Smearing bounds for an electron gas in two bands

Point charges Z fill space on a rigid background of charge density −3/(4πr_s³), with Coulomb forces, in Hartree units. We bound the ground-state energy per particle, ε, at r_s = 0.15, 2, 8 and 40.

Species | Fixed share | Z | Mass | Statistics
A | 0.9 | 1 | 1 | Fermi, four flavours
B | 0.1 | 1 | 4 | Fermi, two flavours

Bounds are rounded outwards (lower ones down, upper ones up), and each species' trial energy is rounded up. Gaps come from the printed numbers.

Following Lieb and Narnhofer, smear each charge over a radius R, with a share Q(y) of it within yR. By Newton's theorem that lowers the repulsion, and with the self-energies Z²α/R added the electrostatic energy is positive. Here α = (1 + ∫₀¹Q²/y² dy)/2. The background costs ZβR²/(2r_s³) more, with β = ∫₀¹y² dQ. The best R = r_s∛(Zα/β) bounds the potential energy by −cZ^(5/3)/r_s, where c = (3/2)∛(α²β).

(a) The density ∝ (1 + 4y)(1 − y³) has Q = (14/25)y³ + (42/25)y⁴ − (7/25)y⁶ − (24/25)y⁷, so Q²/y² = (196/625)y⁴ + (1176/625)y⁵ + (1764/625)y⁶ − (196/625)y⁷ − (252/125)y⁸ − (2016/625)y⁹ + (49/625)y¹⁰ + (336/625)y¹¹ + (576/625)y¹². Then 2α = 1 + 196/3125 + 196/625 + 252/625 − 49/1250 − 28/125 − 1008/3125 + 49/6875 + 28/625 + 576/8125 = 1176693/893750, and β = 42/125 + 28/25 − 21/100 − 56/75 = 749/1500. So ∛(α/β) = 1.097 and c ≤ 0.9006.

(b) The density ∝ y(1 + 3y)(1 − y⁵) has Q = (45/79)y⁴ + (108/79)y⁵ − (20/79)y⁹ − (54/79)y¹⁰, so Q²/y² = (2025/6241)y⁶ + (9720/6241)y⁷ + (11664/6241)y⁸ − (1800/6241)y¹¹ − (9180/6241)y¹² − (11664/6241)y¹³ + (400/6241)y¹⁶ + (2160/6241)y¹⁷ + (2916/6241)y¹⁸. Then 2α = 1 + 2025/43687 + 1215/6241 + 1296/6241 − 150/6241 − 9180/81133 − 5832/43687 + 400/106097 + 120/6241 + 2916/118579 = 224826825/183441713, and β = 30/79 + 540/553 − 180/869 − 45/79 = 3525/6083. So ∛(α/β) = 1.019 and c ≤ 0.9023.

(c) The density ∝ (1 − y²)³/y has Q = 4y² − 6y⁴ + 4y⁶ − y⁸, so Q²/y² = 16y² − 48y⁴ + 68y⁶ − 56y⁸ + 28y¹⁰ − 8y¹² + y¹⁴. Then 2α = 1 + 16/3 − 48/5 + 68/7 − 56/9 + 28/11 − 8/13 + 1/15 = 100096/45045, and β = 2 − 4 + 3 − 4/5 = 1/5. So ∛(α/β) = 1.771 and c ≤ 0.9411.

The uniform ball has α = β = 3/5 and c = 9/10, the best of these. Ideal Fermi seas bound the kinetic energy by (0.9 × 0.648860 + 0.1 × 0.0595136)/r_s² = 0.589925/r_s². From above, fermions take the best of a Fermi sea, a polarized one and a polarized determinant of Gaussians on a bcc lattice. The species are either mixed but independent, or apart in neutral domains, and the table has each one's energy per particle.

r_s | 0.15 | 2 | 8 | 40
ε ≥, (a) | 20.214 | −0.3029 | −0.1034 | −0.02215
ε ≥, (b) | 20.203 | −0.3037 | −0.1036 | −0.02219
ε ≥, (c) | 19.944 | −0.3231 | −0.1085 | −0.02316
ε ≥, uniform balls | 20.218 | −0.3026 | −0.1033 | −0.02214
A mixed | 26.498 (sea) | −0.0133 (sea) | −0.0454 (crystal) | −0.01600 (crystal)
B mixed | 1.228 (sea) | −0.1244 (crystal) | −0.0414 (crystal) | −0.00945 (crystal)
ε ≤, mixed | 23.971 | −0.0244 | −0.0450 | −0.01534
A apart | 28.513 (sea) | −0.0078 (sea) | −0.0457 (crystal) | −0.01646 (crystal)
B apart | 9.223 (sea) | −0.1831 (crystal) | −0.0788 (crystal) | −0.01942 (crystal)
ε ≤, apart | 26.584 | −0.0253 | −0.0490 | −0.01675
best gap/(0.9/r_s) | 63% | 62% | 48% | 24%